Casimir inequalities for a spin-(3/2, ½, ½, 1, ½) Heisenberg branched chain with five sites and three pendant spins per cell

Each cell n ∈ ℤ has spins aₙ, bₙ, cₙ, dₙ and fₙ of lengths 3/2, ½, ½, 1 and ½ (ħ = 1), and

H = Σₙ [4 aₙ·bₙ + aₙ·dₙ + dₙ·aₙ₊₁ + 3 (cₙ·dₙ + dₙ·fₙ)].

Bound the ground-state energy per cell, e, in exact rationals by adding angular momenta.

Bounds and percentage ranges are rounded outwards (lower ends down, upper ends up), but a fraction's decimal after ≈ is rounded to the nearest. The gap and percentages come from the printed bounds.

Averaged over n, let x = ⟨aₙ·bₙ⟩, y = ⟨aₙ·dₙ + dₙ·aₙ₊₁⟩/2 and z = ⟨cₙ·dₙ + dₙ·fₙ⟩/2, so that e = 4x + 2y + 6z. A block here is two groups of spins, with one coupling inside each and one between them. The pairs in a group of total length A add up to [A(A + 1) − Σs(s + 1)]/2, and groups of lengths A ≥ B have a scalar product in [−B(A + 1), AB]. A block's lowest level, averaged over its images under the lattice's symmetries, is a linear inequality on the means, and a linear program combines these.

Single bonds give x ≥ −5/4, y ≥ −5/2 and z ≥ −1, so e ≥ −5 − 5 − 6 = −16.

Blocks of three spins:
- d₁·(a₁ + a₂) ≥ −1×(3 + 1), so y ≥ −2 (the last optimum had −5/2).
Then e = 4x + 2y + 6z ≥ −5 − 4 − 6 = −15. An optimal point is x = −5/4, y = −2, z = −1.

Blocks of four spins:
- d₁·(c₁ + f₁ + a₂) ≥ −1×(5/2 + 1), so y + 2z ≥ −7/2 (was −4).
Then e = 4x + 2(y + 2z) + 2z ≥ −5 − 7 − 2 = −14. An optimal point is x = −5/4, y = −3/2, z = −1. Such blocks of five or six gain nothing in x, y and z alone.

All two-group blocks of up to six among seven consecutive spins (ordered a₁, b₁, c₁, d₁, f₁, a₂, …), with 16 unknowns, stay at −14.

From above, take products of blocks in which two groups at full length are coupled to their least total spin. The projection theorem gives the moments, and a bond between blocks has their product. Periods of 1 and 2 cells were searched.
- Single spins, repeated every cell: point a₁, c₁, f₁ up and b₁, d₁ down. Then x = −3/4, y = −3/2 and z = −1/2, so e ≤ −9.
- Pairs, repeated every cell: couple a₁ with b₁ to total spin 1, pointing up, so that ⟨a₁·b₁⟩ = −5/4, ⟨aᶻ₁⟩ = 5/4 and ⟨bᶻ₁⟩ = −1/4; couple d₁ with c₁ to total spin ½, pointing down, so that ⟨c₁·d₁⟩ = −1, ⟨dᶻ₁⟩ = −2/3 and ⟨cᶻ₁⟩ = 1/6; point f₁ up. Then x = −5/4, y = −5/6 and z = (−1 − 1/3)/2 = −2/3, so e ≤ −32/3 ≈ −10.6667.
- Up to five spins, repeated every two cells: couple a₁ with b₁ to total spin 1, pointing up, so that ⟨a₁·b₁⟩ = −5/4, ⟨aᶻ₁⟩ = 5/4 and ⟨bᶻ₁⟩ = −1/4; couple c₁ + f₁ (spin 1) with d₁ to a singlet, so that, for example, ⟨c₁·d₁⟩ = −1; couple a₂ + c₂ + f₂ (spin 5/2) with b₂ + d₂ (spin 3/2) to total spin 1, pointing up, so that, for example, ⟨a₂·b₂⟩ = −21/20, ⟨a₂·d₂⟩ = −21/10, ⟨b₂·c₂⟩ = −7/20, ⟨c₂·d₂⟩ = −7/10, ⟨aᶻ₂⟩ = 21/20, ⟨cᶻ₂⟩ = 7/20, ⟨bᶻ₂⟩ = −1/4 and ⟨dᶻ₂⟩ = −1/2. Then x = (−5/4 − 21/20)/2 = −23/20, y = (2×0 − 5/8 − 21/10)/4 = −109/160 and z = (−2×1 − 2×7/10)/4 = −17/20, so e ≤ −177/16 = −11.0625.

Numerically, locally translation-invariant density matrices on 9 spins certify e ≥ −12.723 (3 s for the best cluster tried), and a matrix-product state of bond dimension 32 certifies e ≤ −12.666 (0.5 s). The gap between the rational bounds −14 and −177/16 is 2.94, about 23% of |e| ≈ 12.666. By the numerical bounds, the rational lower bound's own error is 43 to 46% of that gap.

The matrix-product state has x = −1.239, y = −1.326 and z = −0.843 (uncertified). Its excess over −14 is the sum of each inequality's slack times its multiplier:

inequality | slack | multiplier | product
x ≥ −5/4 | 0.011 | 4 | 0.044
y + 2z ≥ −7/2 | 0.488 | 2 | 0.976
z ≥ −1 | 0.157 | 2 | 0.314

These products, from the rounded means, add up to 1.334.

With coupling J on the z bonds, e = 4x + 2y + 2Jz. Other blocks then matter too:
- d₁·(a₁ + c₁ + a₂) ≥ −1×(7/2 + 1), so 2y + z ≥ −9/2.
- d₁·(a₁ + c₁ + f₁ + a₂) ≥ −1×(4 + 1), so y + z ≥ −5/2.

J | optimal x, y, z | e ≥
0 to 1 | −5/4, −2, −1/2 | −9 − J
1 to 16 | −5/4, −3/2, −1 | −8 − 2J